The second electron miniband of a CdZnSe/ZnSe superlattice with two layers in 8 nm

At zero in-plane momentum, an electron's envelope u(z) has H = −(d/dz) p (d/dz) + V, with p = (38.1/m) meV nm² for a relative mass m. These model layers repeat without end:

layer | material | d (nm) | V (meV) | m
1 | ZnSe | 2 | 250 | 0.16
2 | Cd0.3Zn0.7Se | 6 | 0 | 0.14

Enclose miniband 2 for all Bloch vectors, in meV.

All bounds are rounded outwards (lower ones down, upper ones up). Widths, gaps and percentages come from the printed bounds.

A free (Neumann) cut lets u jump, so it can only lower the levels. A hard (Dirichlet) one forces u = 0, and can only raise them. Neither leaves any dependence on the Bloch vector. Cutting all two interfaces leaves boxes with levels V + p(jπ/d)², from j = 0 if free and j = 1 if hard. Here p ≈ 238.13, 272 and pπ²/d² ≈ 588, 74.6. Rounded outwards, the free levels start 0, 74, 250 and the hard ones 75, 299, 672.

Each level is certified by a count. A layer's solution with end values u and w gives ⟨H − E⟩ = a(u² + w²) − 2buw, where q = √(|E − V|/p), a = pq cot qd and b = pq/sin qd (hyperbolic if E < V). Adding these forms gives an exact Schur complement, a cyclic matrix in which neighbouring interfaces couple by −b (the last by +b if u is antiperiodic). So the levels below E number Σ ⌊qd/π⌋, over layers with E > V, plus that matrix's negative pivots (Wittrick–Williams).

By Floquet theory the bottom of miniband 2 is the second antiperiodic level. At E = 129.9, with p and q unrounded in the later columns:

layer | E − V | q | qd | a | b
1 | −120.1 | 0.7102 | 1.420 | 190.08 | 86.79
2 | 129.9 | 0.6909 | 4.145 | 119.74 | −222.91

From the interface before layer 1, the diagonal is 309.82, 309.82 and the corner entry −309.70. These rounded entries have pivots 310, 0.24, of the same signs as the exact ones, so the count is 1 + 0 = 1 and the bottom is above 129.9.

The top of miniband 2 is the second periodic level. At E = 179.9:

layer | E − V | q | qd | a | b
1 | −70.1 | 0.5426 | 1.085 | 162.50 | 98.55
2 | 179.9 | 0.8130 | 4.878 | −37.05 | −224.35

From the interface before layer 1, the diagonal is 125.45, 125.45 and the corner entry 125.80. These rounded entries have pivots 125, −0.70, of the same signs as the exact ones, so the count is 1 + 1 = 2 and the top is below 179.9.

Bisecting on the same count gives the levels for each choice of cut:

cut at | bottom ≥ | top ≤ | excess over the last row's width | time
every interface | 74 | 299 | 351% | –
middle of layer 1 only | 129.93 | 179.83 | none to these digits | 24 ms on average
middle of layer 2 only | 45 | 180 | 171% | –
no cut | 129.93 | 179.83 | – | 26 ms

With no cut, the bottom is also at most 129.94 and the top at least 179.82, so the width lies in [49.88, 49.90]. Miniband 1 ends in [45.03, 45.04], so the gap below lies in [84.89, 84.91]. Miniband 3 starts in [278.42, 278.43], so the gap above lies in [98.59, 98.61].